Second-order bounds on the occupation of 2a₂″ in boron trifluoride

Boron trifluoride, BF₃, is trigonal planar, in the yz plane with one bond along z. It has B–F = 1.31 Å. Ĥ is the Coulomb Hamiltonian of 10 electrons (22 more are frozen) in 8 orbitals: 4e′⁴ 1e″⁴ 1a₂′² of Hartree–Fock (RHF) in cc-pVDZ, and the span of their 3 most occupied MP2 natural virtuals. Its rounded integrals define a finite-basis problem, not the continuum one. Energies are in Eh, with totals counted from E(RHF) = −323.201 Eh. The Fock levels are 4e′ −0.696 (100% on F), 1e″ −0.682 (100% on F), 1a₂′ −0.657 (100% on F), 2a₂″ 0.614 and 5e′ 1.011. Percentages are uncertified weights of orbitals on sets of like atoms and, below, of vectors in excitations i → a of the RHF determinant (only the largest are listed).

ψ is the lowest of 318 ¹A₁ states (in C₂v), and A is the occupation of 2a₂″, the number of electrons in that orbital. Operators are projected on these states. Enclose ⟨A⟩ in ψ with a width quadratic in the error of the trial states φ: configuration interaction truncated by excitation rank. A sharp floor under the second level may be used. Bounds are rounded outwards. Widths are taken from the printed bounds; other table entries, intermediate steps and diagnostics use unrounded values.

As exceptions, shares of the width and ratios quoted in the text come from the printed numbers. The bound s on the sine of φ's angle to ψ is rounded up.

The one-electron matrix of A has the rounded eigenvalues 0 (×7), 1. Filling the unrounded ones from either end with 5 pairs gives A₋ = 0 ≤ A ≤ A₊ = 2. The second ¹A₁ level (88% 1e″ → 2a₂″), rounded down, is β = 0.933. A verified Cholesky factorization of Ĥ − β plus a rank-one term proves that only ψ lies below it (this step needs the whole matrix, and is not timed below). Let E and a be the means in φ, r = (Ĥ − E)φ, σ = ‖r‖ and f = (A − a)φ. By Temple and Eckart, the sine of φ's angle to ψ is at most s = σ/√(σ² + (β − E)²).

For x ⊥ φ, subtracting [Ĥ, |x⟩⟨φ| − |φ⟩⟨x|] from A leaves ⟨A⟩ unchanged since ψ is an eigenstate (the hypervirial theorem). In φ, the mean becomes a′ = a − 2⟨r, x⟩ and the spread ρ = ‖f − Kx‖, where K is Ĥ − E projected off φ. Splitting ψ along and across φ then puts ⟨A⟩ between a′ ∓ 2sρ + s²(A∓ − a′ ∓ 2σ‖x‖), and solving Kx ≈ f removes the term linear in s.

CISDT has E = −0.0368 and σ = 0.03773, so s = 0.03773/√(0.03773² + 0.9698²) ≈ 0.0389. It has a = 0.01088, ‖f‖ = 0.1221 and ⟨r, f⟩ = 0. On f, K has mean 2.4463 and root mean square 2.4801, so the best multiple is x = (2.4463/2.4801²) f = 0.398 f, with ρ = 0.1221×√(1 − (2.4463/2.4801)²) ≈ 0.0201. With x minimizing ρ among m vectors f, Kf, …:
m | ms | ρ | ‖x‖ | a′ | 2sρ | lower | upper
0 | – | 0.122 | 0 | 0.01088 | 0.00949 | 0.001 | 0.024
1 | 0.4 | 0.0201 | 0.0485 | 0.01088 | 0.00156 | 0.0092 | 0.0155
2 | 0.9 | 0.00616 | 0.0507 | 0.01105 | 0.000479 | 0.0105 | 0.0146
4 | 2 | 0.000878 | 0.0512 | 0.01101 | 6.82×10⁻⁵ | 0.0109 | 0.0141
8 | 2 | 3.67×10⁻⁵ | 0.0512 | 0.01101 | 2.85×10⁻⁶ | 0.0109 | 0.0141

At m = 4 the bounds are 0.01101 − 6.82×10⁻⁵ − 0.00151×(0.011 + 0.0039) and 0.01101 + 6.82×10⁻⁵ + 0.00151×(1.989 + 0.0039). The two terms in ρ are then 4.3% of the width, against 83% at m = 0. The last x is 58% 1e″² → 2a₂″², 20% 1e″ 1a₂′ → 2a₂″ 5e′ and 15% 4e′ 1e″ → 2a₂″ 5e′, and its largest contributions to a′ − a are 4.7×10⁻⁵ (4e′ 1e″² 1a₂′ → 2a₂″² 5e′²), 2.3×10⁻⁵ (1e″² 1a₂′² → 2a₂″² 5e′²) and 2.2×10⁻⁵ (4e′² 1e″² → 2a₂″² 5e′²).

Diagonalization gives 0.0110835, from which these errors are counted. Each row uses the first m within 15% of its best width, and the last column divides its width by 0.0111, the distance from RHF's 0 to the uncertified true 0.0111 (A₋ or A₊ marks a bound no better than that):
φ | dimension | σ | s | error of a | of the last a′ | width at m = 0 | m used | lower | upper | relative width
RHF | 1 | 0.319 | 0.324 | −0.011 | −0.011 | 0.21 | 0 | A₋ | 0.21 | 19
CISD | 41 | 0.0650 | 0.0669 | −0.00098 | −0.00033 | 0.035 | 4 | 0.0105 | 0.0199 | 0.85
CISDT | 124 | 0.0377 | 0.0389 | −0.00020 | −7.4×10⁻⁵ | 0.023 | 4 | 0.0109 | 0.0141 | 0.29
CISDTQ | 244 | 0.00630 | 0.00650 | −8.7×10⁻⁶ | −1.7×10⁻⁶ | 0.0034 | 8 | 0.011080 | 0.011167 | 0.0078
CISDTQ5 | 301 | 0.00137 | 0.00141 | −2.6×10⁻⁷ | −6.0×10⁻⁸ | 0.00071 | 8 | 0.0110833 | 0.0110875 | 0.00038

For RHF the commutator gains less than 15%. From CISD to CISDTQ5, s falls 47-fold, the plain width 49-fold and the corrected one 2200-fold. The largest changes of occupation from RHF are 4e′ −0.008, 1e″ −0.011, 1a₂′ −0.008, 2a₂″ +0.011 and 5e′ +0.017 (uncertified).

Changing B–F from 1.31 Å, with new orbitals, CISDTQ5 gives:
B–F | RHF | range | s | m | ρ | a′ | lower | upper
1.10 Å | 0 | [0, 2] | 0.0013 | 8 | 2.0×10⁻⁵ | 0.0112948 | 0.0112947 | 0.0112981
1.50 Å | 0 | [0, 2] | 0.0013 | 8 | 2.0×10⁻⁵ | 0.0097262 | 0.0097261 | 0.0097292

So ⟨A⟩ falls at each step from 1.10 Å to 1.50 Å.